Contact forces on a line: energy bounds for ABC with masses 1 : 2 : 1

Particles on a continuous line, at zero total momentum, have H = Σpᵢ²/2mᵢ − Σgᵢⱼ δ(xᵢ − xⱼ), with ħ = 1, masses m_A = 1, m_B = 2 and m_C = 1, and couplings g_AC = 1, g_BC = 3 and g_AB = 1, 2 or 5. Bound the bottom E of the spectrum of ABC, and test its stability.

Bounds given as decimals are rounded outwards (lower ones down, upper ones up), and decimal values of ε down. Percentages come from the printed numbers.

Pairs. If the kinetic energy is shared out as Σaᵢⱼpᵢⱼ², with pᵢⱼ conjugate to xᵢ − xⱼ, each attractive pair contributes at least −g²/4a. With μ the reduced mass, the naive a = 1/(4μ) drops the pairs' overall motion, and Hall and Post's a = (mᵢ + mⱼ)/(2μΣm) does not. Their optimized version also mixes spectators' momenta into each pᵢⱼ (particles are numbered alphabetically). Percentages are gaps to the best upper bound, relative to its size.
For g_AB = 1, the attractive pairs AB, AC and BC get a = (3/8, 1/2, 3/8) and E ≥ −2/3 − 1/2 − 6 = −43/6 (74%), or a = (9/16, 1/2, 9/16) and E ≥ −4/9 − 1/2 − 4 = −89/18 (20%). With p₁₂ = (p₁ − p₂)/2 − (29/80)p₃, p₁₃ = (p₁ − p₃)/2 − (25/88)p₂ and p₂₃ = (p₂ − p₃)/2 + (2/15)p₁, the shares can be a = (0.3986, 0.4133, 0.7231), rounded down, and E ≥ −4.344 (5.4%).
For g_AB = 2, the attractive pairs AB, AC and BC get a = (3/8, 1/2, 3/8) and E ≥ −8/3 − 1/2 − 6 = −55/6 (68%), or a = (9/16, 1/2, 9/16) and E ≥ −16/9 − 1/2 − 4 = −113/18 (15%). With p₁₂ = (p₁ − p₂)/2 − (3/10)p₃, p₁₃ = (p₁ − p₃)/2 − (7/50)p₂ and p₂₃ = (p₂ − p₃)/2 + (5/26)p₁, the shares can be a = (0.55596, 0.31493, 0.68694), rounded down, and E ≥ −5.868 (7.4%).
For g_AB = 5, the attractive pairs AB, AC and BC get a = (3/8, 1/2, 3/8) and E ≥ −50/3 − 1/2 − 6 = −139/6 (77%), or a = (9/16, 1/2, 9/16) and E ≥ −100/9 − 1/2 − 4 = −281/18 (19%). With p₁₂ = (p₁ − p₂)/2 − (3/14)p₃, p₁₃ = (p₁ − p₃)/2 + (3/16)p₂ and p₂₃ = (p₂ − p₃)/2 + (9/26)p₁, the shares can be a = (0.7153, 0.2113, 0.5916), rounded down, and E ≥ −13.73 (5.1%).

Orderings. Cut space into the orderings of the particles, and split each contact's g into shares y and y′ for the two orderings that meet there. In one ordering, give the particles numbers u that step up by y from left to right. Completing the squares |∂ᵢΨ + 2mᵢuᵢΨ|², with Σmu shifted to 0, absorbs those shares and leaves the energy ε = −2[Σmu² − (Σmu)²/Σm], so E ≥ min ε. One choice is y = g/2. Another is Barta's, 2mᵢuᵢ = −∂ᵢ ln ψ for ψ = exp(−Σκᵢⱼ|xᵢ − xⱼ|) with κ = μg, and then ε is ψ's local energy. Mirror images are counted together.
For g_AB = 1, κ = 2/3 (AB), 1/2 (AC) and 2 (BC).
ordering | ε for y = g/2 | 2mu from ψ | its ε
ABC | −9/2 | −7/6, −4/3, 5/2 | −17/4
ACB | −51/8 | −7/6, −3/2, 8/3 | −43/12
BAC | −11/8 | −8/3, 1/6, 5/2 | −59/12
Halving is limited by ACB, where u = (0, 1/2, 2) and E ≥ −2[33/4 − (9/2)²/4] = −51/8 (55%). Barta's choice is limited by BAC, and gives E ≥ −59/12 (19%).
For g_AB = 2, κ = 4/3 (AB), 1/2 (AC) and 2 (BC).
ordering | ε for y = g/2 | 2mu from ψ | its ε
ABC | −51/8 | −11/6, −2/3, 5/2 | −59/12
ACB | −51/8 | −11/6, −3/2, 10/3 | −67/12
BAC | −27/8 | −10/3, 5/6, 5/2 | −25/4
Halving is limited by ABC, where u = (0, 1, 5/2) and E ≥ −2[33/4 − (9/2)²/4] = −51/8 (17%). Barta's choice is limited by BAC, and gives E ≥ −25/4 (14%).
For g_AB = 5, κ = 10/3 (AB), 1/2 (AC) and 2 (BC).
ordering | ε for y = g/2 | 2mu from ψ | its ε
ABC | −33/2 | −23/6, 4/3, 5/2 | −131/12
ACB | −51/8 | −23/6, −3/2, 16/3 | −187/12
BAC | −123/8 | −16/3, 17/6, 5/2 | −57/4
Halving is limited by ABC, where u = (0, 5/2, 4) and E ≥ −2[57/2 − 9²/4] = −33/2 (26%). Barta's choice is limited by ACB, and gives E ≥ −187/12 (19%).

Best shares. Maximizing min ε, with y + y′ ≥ g at each contact, is a convex problem, whose solution is rounded here. The last column compares its multipliers with the orderings' probabilities in the best one-term trial state, each rounded so that they add up to 1. For g_AB = 1:
ordering | y | ε | probability
ABC | 0.316, 1.527 | −4.130 | 0.424 / 0.422
ACB | −0.073, 1.473 | −4.133 | 0.361 / 0.375
BAC | 0.684, 1.073 | −4.131 | 0.215 / 0.203
So E ≥ −4.133, and with six decimals in y, E ≥ −4.1310 (0.20%, 0.06 s).
For g_AB = 2:
ordering | y | ε | probability
ABC | 0.83, 1.465 | −5.469 | 0.412 / 0.428
ACB | 0.222, 1.535 | −5.468 | 0.327 / 0.325
BAC | 1.17, 0.778 | −5.467 | 0.261 / 0.247
So E ≥ −5.469, and with six decimals in y, E ≥ −5.4678 (0.11%, 0.01 s).
For g_AB = 5:
ordering | y | ε | probability
ABC | 2.411, 1.084 | −13.10 | 0.418 / 0.445
ACB | 1.061, 1.916 | −13.10 | 0.242 / 0.222
BAC | 2.589, −0.061 | −13.10 | 0.340 / 0.333
So E ≥ −13.10, and with six decimals in y, E ≥ −13.096 (0.24%, 0.01 s).

Upper bounds. The state exp(−Σ c × gap between neighbours) is continuous if each rate c depends only on the two groups that the gap separates, and an ordering then has weight Π1/c, as does its mirror image.
For g_AB = 1, ψ has c = 7/6 (A|BC), 8/3 (B|AC) and 5/2 (C|AB), and the weighted mean of its ε gives E ≤ −4.109. Rates (1.3, 2.7, 2.4) give −4.1156, and a sum of six such terms gives −4.1229 (0.5 s).
For g_AB = 2, ψ has c = 11/6 (A|BC), 10/3 (B|AC) and 5/2 (C|AB), and the weighted mean of its ε gives E ≤ −5.452. Rates (1.9, 3.3, 2.5) give −5.4580, and a sum of six such terms gives −5.4618 (0.7 s).
For g_AB = 5, ψ has c = 23/6 (A|BC), 16/3 (B|AC) and 5/2 (C|AB), and the weighted mean of its ε gives E ≤ −1093/84. Rates (3.9, 5.2, 2.6) give −13.043, and a sum of six such terms gives −13.064 (0.9 s).

Result. The same method bounds the fragments, whose energies are the break-up thresholds. For g_AB = 1, −4.1310 ≤ E ≤ −4.1229. The thresholds obey E(BC) ≥ −3, E(AB) ≥ −1/3 and E(AC) ≥ −1/4, so ABC is stable by at least 1.1. For g_AB = 2, −5.4678 ≤ E ≤ −5.4618. The thresholds obey E(BC) ≥ −3, E(AB) ≥ −4/3 and E(AC) ≥ −1/4, so ABC is stable by at least 2.4. For g_AB = 5, −13.096 ≤ E ≤ −13.064. The thresholds obey E(AB) ≥ −25/3, E(BC) ≥ −3 and E(AC) ≥ −1/4, so ABC is stable by at least 4.7.